Two electrons in a triple well, in one dimension

Two electrons (ħ = m = 1) move in the continuum on the whole line, in the potential v(x) = −2/cosh²((x + 2.75)/0.75) − 2/cosh²((x − 0.25)/0.75) − 2/cosh²((x − 2.75)/0.75). They have the softened Coulomb repulsion w(r) = 2/√(r² + 1). E is the lowest singlet, and E′ the lowest triplet.

Bounds, including those on v and orbital energies, are rounded outwards (lower ones down, upper ones up). Gaps come from the printed numbers.

Cutting the line at ±8 with Neumann conditions can only lower E, and v ≥ −0.001 outside. With one or two electrons out there, their repulsion dropped and the rest bounded as below, the energy is at least −1.192 − 0.001 = −1.193 or −2 × 0.001 = −0.002. So a lower bound for |x| < 8 holds on the whole line, up to −1.193.

Inside the cuts, orbitals 1 to 5 have energies of at least −1.192, −1.058, −0.927, −0.029, 0.028. Dropping w gives E ≥ −2 × 1.192 = −2.384.

A preliminary trial state gives E ≤ −1.79. Bazley's inequality w ≥ P[P(w + c)⁻¹P]⁻¹P − c holds for any projection P and shift c > 0. If P keeps the orbital products with energy under the cutoff −1.79 + c, all others stay at or above −1.79, and a finite matrix gives the bound. For the orbitals (1,1) alone, ⟨w⟩ ≈ 1.186 would become 1/0.5740 − 0.7 ≈ 1.042 at c = 0.7. The cutoff −1.09 keeps eight singlets and gives −1.798. The best trial state's main configurations in the first eight orbitals have these uncertified weights.
orbitals | energy | in that matrix's lowest state | in the best trial state (hard-wall orbitals)
(1,2) | −1.192 − 1.058 = −2.250 | 0.3853 | 0.3849
(2,2) | −2 × 1.058 = −2.116 | 0.2338 | 0.2337
(1,1) | −2 × 1.192 = −2.384 | 0.1692 | 0.1686
(1,3) | −1.192 − 0.927 = −2.119 | 0.1532 | 0.1530
(2,3) | −1.058 − 0.927 = −1.985 | 0.0439 | 0.0439
(3,3) | −2 × 0.927 = −1.854 | 0.0139 | 0.0142
(1,5) | −1.192 + 0.028 = −1.164 | 0.0003 | 0.0007
all others | – | 0.0004 | 0.0010

Rayleigh–Ritz with walls at ±8 gives upper bounds, and gaps are relative to w's effect, 0.587.
c | cutoff | Neumann states | lower | upper | gap | time
0.7 | −1.09 | 8 | −1.7973 | −1.7948 | 0.43% | 30 ms
1.5 | −0.29 | 23 | −1.79686 | −1.79667 | 0.032% | 30 ms
3 | 1.21 | 57 | −1.796816 | −1.796795 | 0.0036% | 30 ms
10 | 8.21 | 208 | −1.7968140 | −1.7968043 | 0.0017% | 60 ms
So −1.7968140 ≤ E ≤ −1.7968043. Removing one electron leaves one electron in [−1.19127, −1.19126], costing 0.6055343 to 0.6055540.

The same method encloses the other state.
state | bound without w (inside the cuts) | main orbitals and weight | lower | upper | minus E
lowest triplet | −2.250 | (1,2), 81% | −1.796007 | −1.795987 | [0.0007973, 0.0008270]

Other repulsions give:
w | E | E′ − E
0.2/√(r² + 1) | [−2.27228, −2.27227] | [0.07666, 0.07668]
0.5/√(r² + 1) | [−2.14772, −2.14771] | [0.02697, 0.02699]
1/√(r² + 1) | [−2.01164, −2.01163] | [0.00624, 0.00627]
3/√(r² + 1) | [−1.60115, −1.60112] | [0.00014, 0.00020]